Completing the square for a quartic-plus-octic potential in four dimensions

(a) A particle in four dimensions has H = −∇² + V with V = r⁸/2 + 9r⁴ (ħ²/2m = 1). E₀ is its lowest energy. Bound E₀ from below by factorizing H, and from above by a trial state.
(b) E₀ is its lowest energy with angular momentum ℓ = 1. The rest is as in (a).
(c) E₀ is its lowest energy with angular momentum ℓ = 3. The rest is as in (a).

Bounds are rounded outwards (lower ones down, upper ones up). Gaps, and the percentages by which bounds miss, come from the rounded numbers as printed.

(a) The ground state has no node, so work among radial states. Here ∇²ψ = ψ″ + 3ψ′/r, with weight r³.

For real W(r), integrating ‖ψ′ + Wψ‖² by parts gives H = A†A + U, with A = d/dr + W and U = V + div W − W², where div W = W′ + 3W/r (it is enough to treat ψ that vanish near r = 0). As A†A ≥ 0, E₀ ≥ inf U, and a number lies under U if the difference can be written with no negative term.

With W = ar, U = r⁸/2 + 9r⁴ − a²r² + 4a, and inf U is largest near a = 3.34. For W = 3r,
  div W = 12 and W² = 9r²
  U = r⁸/2 + 9r⁴ − 9r² + 12
  U − 39/4 = r⁸/2 + 9r⁴ − 9r² + 9/4 = 9(r² − 1/2)² + r⁸/2 ≥ 0
so E₀ ≥ 39/4 = 9.75.

Upper bound. The mean energy of any trial state is at least E₀. The state ψ = e^(−ar²/2) has ⟨rⁿ⁺²⟩/⟨rⁿ⟩ = (n + 4)/(2a), and kinetic energy 2a. So ⟨H⟩ = 2a + 60/a⁴ + 54/a², which has a minimum near a = 3.95, and a = 4 gives E₀ ≤ 8 + 15/64 + 27/8 = 743/64 < 11.61.

So 9.75 ≤ E₀ ≤ 11.61, a gap of 16% of the zero-point energy. Numerically (uncertified) E₀ ≈ 11.437. On the same scale the lower bound misses it by 15%, and the upper by 1.5%. In the numerical state, ⟨A†A⟩ makes up 28% of E₀ − 39/4 and ⟨U − 39/4⟩ the other 72%.

(b) Writing ψ = rYf(r), with Y a spherical harmonic, makes f a radial function in 6 dimensions, with ∇²f = f″ + 5f′/r and weight r⁵.

For real W(r), integrating ‖f′ + Wf‖² by parts gives H = A†A + U, with A = d/dr + W and U = V + div W − W², where div W = W′ + 5W/r (it is enough to treat f that vanish near r = 0).

With W = ar, U = r⁸/2 + 9r⁴ − a²r² + 6a, and inf U is largest near a = 3.86. For W = 4r,
  div W = 24 and W² = 16r²
  U = r⁸/2 + 9r⁴ − 16r² + 24
  U − 17 = r⁸/2 + 9r⁴ − 16r² + 7 = (r² − 1)²(r⁴/2 + r² + 5/2) + 8(r² − 3/4)² ≥ 0
so E₀ ≥ 17.

Upper bound. The state f = e^(−ar²/2) has ⟨rⁿ⁺²⟩/⟨rⁿ⟩ = (n + 6)/(2a), and kinetic energy 3a. So ⟨H⟩ = 3a + 180/a⁴ + 108/a², which has a minimum near a = 4.39, and a = 9/2 gives E₀ ≤ 27/2 + 320/729 + 16/3 = 28099/1458 < 19.273.

A more flexible state does better. Take f = (1 + 2r²)φ with φ = e^(−3r²), so that f′/φ = −12r³ − 2r. Averaging over the normalized φ², ⟨rⁿ⁺²⟩/⟨rⁿ⟩ = (n + 6)/12, so ⟨r²⟩ = 1/2, ⟨r⁴⟩ = 1/3, ⟨r⁶⟩ = 5/18, ⟨r⁸⟩ = 5/18, ⟨r¹⁰⟩ = 35/108 and ⟨r¹²⟩ = 35/81. Then
  norm = ⟨4r⁴ + 4r² + 1⟩ = 4/3 + 2 + 1 = 13/3
  kinetic = ⟨144r⁶ + 48r⁴ + 4r²⟩ = 40 + 16 + 2 = 58
  potential = ⟨2r¹² + 2r¹⁰ + 73r⁸/2 + 36r⁶ + 9r⁴⟩ = 70/81 + 35/54 + 365/36 + 10 + 3 = 7987/324
and E₀ ≤ (58 + 7987/324)/(13/3) = 26779/1404 < 19.074.

So 17.000 ≤ E₀ ≤ 19.074, a gap of 11% of the height above the bottom of the well. Numerically (uncertified) E₀ ≈ 19.0260. On the same scale the lower bound misses it by 11%, and the upper bounds 19.273 and 19.074 by 1.3% and 0.25%. In the numerical state, ⟨A†A⟩ makes up 11% of E₀ − 17 and ⟨U − 17⟩ the other 89%.

(c) Writing ψ = r³Yf(r), with Y a spherical harmonic, makes f a radial function in 10 dimensions, with ∇²f = f″ + 9f′/r and weight r⁹.

For real W(r), integrating ‖f′ + Wf‖² by parts gives H = A†A + U, with A = d/dr + W and U = V + div W − W², where div W = W′ + 9W/r (it is enough to treat f that vanish near r = 0).

With W = ar, U = r⁸/2 + 9r⁴ − a²r² + 10a, and inf U is largest near a = 4.66. For W = 5r,
  div W = 50 and W² = 25r²
  U = r⁸/2 + 9r⁴ − 25r² + 50
  U − 271/8 = r⁸/2 + 9r⁴ − 25r² + 129/8 = (r² − 1)²(r⁴/2 + r² + 1/2) + 10(r² − 5/4)² ≥ 0
so E₀ ≥ 271/8 > 33.87.

Upper bound. The state f = e^(−ar²/2) has ⟨rⁿ⁺²⟩/⟨rⁿ⟩ = (n + 10)/(2a), and kinetic energy 5a. So ⟨H⟩ = 5a + 840/a⁴ + 270/a², which has a minimum near a = 5.11, and a = 5 gives E₀ ≤ 25 + 168/125 + 54/5 = 4643/125 < 37.15.

A more flexible state does better. Take f = (1 + 10r²/3)φ with φ = e^(−10r²/3), so that f′/φ = −200r³/9. Averaging over the normalized φ², ⟨rⁿ⁺²⟩/⟨rⁿ⟩ = 3(n + 10)/40, so ⟨r²⟩ = 3/4, ⟨r⁴⟩ = 27/40, ⟨r⁶⟩ = 567/800, ⟨r⁸⟩ = 1701/2000, ⟨r¹⁰⟩ = 45927/40000 and ⟨r¹²⟩ = 137781/80000. Then
  norm = ⟨100r⁴/9 + 20r²/3 + 1⟩ = 15/2 + 5 + 1 = 27/2
  kinetic = ⟨40000r⁶/81⟩ = 350
  potential = ⟨50r¹²/9 + 10r¹⁰/3 + 201r⁸/2 + 60r⁶ + 9r⁴⟩ = 15309/1600 + 15309/4000 + 341901/4000 + 1701/40 + 243/40 = 235953/1600
and E₀ ≤ (350 + 235953/1600)/(27/2) < 36.85.

So 33.87 ≤ E₀ ≤ 36.85, a gap of 8.1% of the height above the bottom of the well. Numerically (uncertified) E₀ ≈ 36.774. On the same scale the lower bound misses it by 7.9%, and the upper bounds 37.15 and 36.85 by 1.0% and 0.21%. In the numerical state, ⟨A†A⟩ makes up 9% of E₀ − 271/8 and ⟨U − 271/8⟩ the other 91%.